Spectral gap of a quantum graph with nine vertices and 17 wires

The wires are AI, BF, CD, DF, DG, DH, EF of length 1; AC, BH, EG, FG of length 2; AB, BC, BG, CF, DE, EH of length 4. The Hamiltonian is −d²/dx², with ψ continuous and outgoing slopes that add up to zero at each vertex, so λ₁ = 0. Bound the gap λ₂. Then enclose the next levels.

Bounds are rounded outwards (lower ones down, upper ones up). Percentages and ratios come from the printed bounds.

Cutting AI disconnects the graph, so rearrangement compares it only with an interval of the same length 39 (Nicaise): λ₂ ≥ π²/1521 ≥ 0.00648.

From above, take ψ linear on each wire, with A = 11, B = 0, C = 3, D = −2, E = −4, F = −2, G = −3, H = −2, I = 12.

wire | ℓ | ∫ψ′² | ∫ψ | ∫ψ²
AB | 4 | 121/4 | 22 | 484/3
AC | 2 | 32 | 14 | 326/3
AI | 1 | 1 | 23/2 | 397/3
BC | 4 | 9/4 | 6 | 12
BF | 1 | 4 | −1 | 4/3
BG | 4 | 9/4 | −6 | 12
BH | 2 | 2 | −2 | 8/3
CD | 1 | 25 | 1/2 | 7/3
CF | 4 | 25/4 | 2 | 28/3
DE | 4 | 1 | −12 | 112/3
DF | 1 | 0 | −2 | 4
DG | 1 | 1 | −5/2 | 19/3
DH | 1 | 0 | −2 | 4
EF | 1 | 4 | −3 | 28/3
EG | 2 | 1/2 | −7 | 74/3
EH | 4 | 1 | −12 | 112/3
FG | 2 | 1/2 | −5 | 38/3
all | 39 | 113 | 3/2 | 1733/3

With its mean removed, λ₂ ≤ 113/(1733/3 − (3/2)²/39) = 17628/90107 ≤ 0.1957.

On all such functions, ∫ψ′² − 0.18∫ψ² has the diagonal (1.33, 1.35, 1.34, 3.77, 1.34, 3.21, 1.71, 1.33, 0.94) and the off-diagonals −1.03 for ℓ = 1, −0.56 for ℓ = 2 and −0.37 for ℓ = 4. Of its pivots 1.33, 1.25, 0.883, 2.57, 1.29, −1.22, 6.48, 2.02, 0.051, one is negative, so these functions' gap exceeds 0.18. The rest of a general ψ vanishes at the vertices, adds its energy without a cross term, and costs at least π²/16. By Cauchy–Schwarz, 1/λ₂ ≤ 1/0.18 + 16/π², so λ₂ ≥ 0.1393. Dividing the wires into equal elements, the same two arguments give:

length | nodes | lower | upper | width/upper | time
1 | 31 | 0.1682 | 0.1713 | 1.8% | 3 ms
1/2 | 70 | 0.16869 | 0.16943 | 0.44% | 4 ms
1/4 | 148 | 0.16879 | 0.16898 | 0.11% | 10 ms
1/8 | 304 | 0.168818 | 0.168864 | 0.027% | 70 ms

On a wire of length ℓ, a solution of energy k² is fixed by its end values, which allows an exact count. The number of levels below k² is Σ⌊kℓ/π⌋ plus the number of negative Gaussian pivots of the vertex matrix with diagonal Σ cot kℓ and off-diagonals −1/sin kℓ.

Here every kℓ is below π, so only the pivots count.

k | pivots, A to I | count
0.41088 | 3.15, 2.69, 1.72, 5.46, 2.90, −8.62, 9.67, 4.49, 5.6×10⁻⁵ | 1
0.41089 | 3.15, 2.69, 1.72, 5.46, 2.90, −8.63, 9.67, 4.49, −6.0×10⁻⁵ | 2

The count alone gives 0.1688223 ≤ λ₂ ≤ 0.1688306, and its lower bound is 26 times the first one.

The same count encloses the next levels, here beside Friedlander's lower bound (nπ/78)² and the levels ((n − 1)π/39)² of an interval, which are no bound in general.

n | Friedlander | interval | lower | upper
3 | 0.0146 | 0.0260 | 0.3462 | 0.3463
4 | 0.0259 | 0.0584 | 0.3623 | 0.3625
5 | 0.0405 | 0.104 | 0.4420 | 0.4421
6 | 0.0584 | 0.162 | 0.5507 | 0.5509
7 | 0.0794 | 0.234 | 0.6488 | 0.6489
8 | 0.103 | 0.318 | 0.7844 | 0.7845
9 | 0.131 | 0.415 | 0.9004 | 0.9005
10 | 0.162 | 0.526 | 1.097 | 1.098
11 | 0.196 | 0.649 | 1.422 | 1.424
12 | 0.233 | 0.785 | 1.608 | 1.609